A conformal image of the disc, of degree 13 and with twofold symmetry

The region is the image of |z| < 1 under f = z + z³/3 + z⁵/5 + z⁷/7 + 2z⁹/27 + 2z¹¹/33 + 2z¹³/39. Bound the lowest eigenvalue λ of the continuum −∇² with a hard wall.

Bounds are rounded outwards (lower ones down, upper ones up). Gaps and percentages come from the printed bounds.

Here f′ = 1 + z² + z⁴ + z⁶ + 2z⁸/3 + 2z¹⁰/3 + 2z¹²/3. As (1 − z²)f′ = 1 − z⁸/3 − 2z¹⁴/3 has a positive real part, f is close-to-convex and so one-to-one (Kaplan). Pulled back to the disc, with z = r exp(iθ), the problem is −∇²ψ = λ|f′|²ψ. The area is π(1 + 1/3 + 1/5 + 1/7 + 4/81 + 4/99 + 4/117) ≤ 1.80017π, so with j = 2.4048255…, Faber–Krahn gives λ ≥ j²/1.80017 ≥ 3.212. The trial state 1 − r² gives λ ≤ 1/(1/6 + 1/60 + 1/210 + 1/504 + 2/4455 + 1/3861 + 2/12285) ≤ 5.237. The torsion function solves −∇²w₁ = |f′|² term by term:

source | term of w₁ | ∫source×w₁/π
1 | (1 − r²)/4 | 0.161318
r⁴ | (1 − r⁶)/36 | 0.029498
r⁸ | (1 − r¹⁰)/100 | 0.012410
r¹² | (1 − r¹⁴)/196 | 0.006866
4r¹⁶/9 | (1 − r¹⁸)/729 | 0.001942
4r²⁰/9 | (1 − r²²)/1089 | 0.001347
4r²⁴/9 | (1 − r²⁶)/1521 | 0.000989
2r² × cos 2θ | (r² − r⁴)/6 × cos 2θ | 0.024623
2r⁶ × cos 2θ | (r² − r⁸)/30 × cos 2θ | 0.010604
2r¹⁰ × cos 2θ | (r² − r¹²)/70 × cos 2θ | 0.005949
4r¹⁴/3 × cos 2θ | (r² − r¹⁶)/189 × cos 2θ | 0.002548
8r¹⁸/9 × cos 2θ | 2(r² − r²⁰)/891 × cos 2θ | 0.001185
8r²²/9 × cos 2θ | 2(r² − r²⁴)/1287 × cos 2θ | 0.000875
2r⁴ × cos 4θ | (r⁴ − r⁶)/10 × cos 4θ | 0.006609
2r⁸ × cos 4θ | (r⁴ − r¹⁰)/42 × cos 4θ | 0.003709
4r¹²/3 × cos 4θ | (r⁴ − r¹⁴)/135 × cos 4θ | 0.001588
4r¹⁶/3 × cos 4θ | (r⁴ − r¹⁸)/231 × cos 4θ | 0.001108
8r²⁰/9 × cos 4θ | 2(r⁴ − r²²)/1053 × cos 4θ | 0.000546
2r⁶ × cos 6θ | (r⁶ − r⁸)/14 × cos 6θ | 0.002427
4r¹⁰/3 × cos 6θ | (r⁶ − r¹²)/81 × cos 6θ | 0.001037
4r¹⁴/3 × cos 6θ | (r⁶ − r¹⁶)/165 × cos 6θ | 0.000722
4r¹⁸/3 × cos 6θ | (r⁶ − r²⁰)/273 × cos 6θ | 0.000532
4r⁸/3 × cos 8θ | (r⁸ − r¹⁰)/27 × cos 8θ | 0.000597
4r¹²/3 × cos 8θ | (r⁸ − r¹⁴)/99 × cos 8θ | 0.000415
4r¹⁶/3 × cos 8θ | (r⁸ − r¹⁸)/195 × cos 8θ | 0.000306
4r¹⁰/3 × cos 10θ | (r¹⁰ − r¹²)/33 × cos 10θ | 0.000264
4r¹⁴/3 × cos 10θ | (r¹⁰ − r¹⁶)/117 × cos 10θ | 0.000193
4r¹²/3 × cos 12θ | (r¹² − r¹⁴)/39 × cos 12θ | 0.000094

The last column adds up to m₁ ≤ 0.28031. The disc with the same torsional rigidity πm₁ has a lower level (Kohler-Jobin), so λ ≥ j²/√(8m₁) ≥ 3.8619. Iterate −∇²wₙ₊₁ = |f′|²wₙ exactly, with mₙ = ∫|f′|²wₙ/π and m₀ = area/π. Then wₙ has the energy m₂ₙ₋₁/m₂ₙ, an upper bound, and the variance m₂ₙ₋₂/m₂ₙ − (m₂ₙ₋₁/m₂ₙ)². From below, Payne–Rayner's (∫ψ)² ≥ (4π/λ)∫ψ² gives λ²ⁿ⁺¹ ≥ 4/m₂ₙ, and Temple can use λ₂ ≥ 6.42, twice Faber–Krahn's bound (Krahn–Szegő).

n | m₂ₙ₋₁ | m₂ₙ | variance | Payne–Rayner | Temple | upper | Temple's gap/upper | time so far
1 | 0.2803021 | 0.05743647 | 7.53 | 4.1142 | no bound | 4.881 | – | 9 ms
2 | 0.01217001 | 0.002600318 | 0.184 | 4.3391 | 4.574 | 4.6803 | 2.3% | 60 ms
3 | 0.0005572189 | 0.0001195454 | 0.025 | 4.4295 | 4.646 | 4.6612 | 0.33% | 0.2 s

The best mixtures of the first two, three and four iterates put λ in [4.599, 4.668], [4.6543, 4.6572] and [4.657060, 4.657077]. Against the last upper bound, Faber–Krahn is 31% too low, and Kohler-Jobin 17%.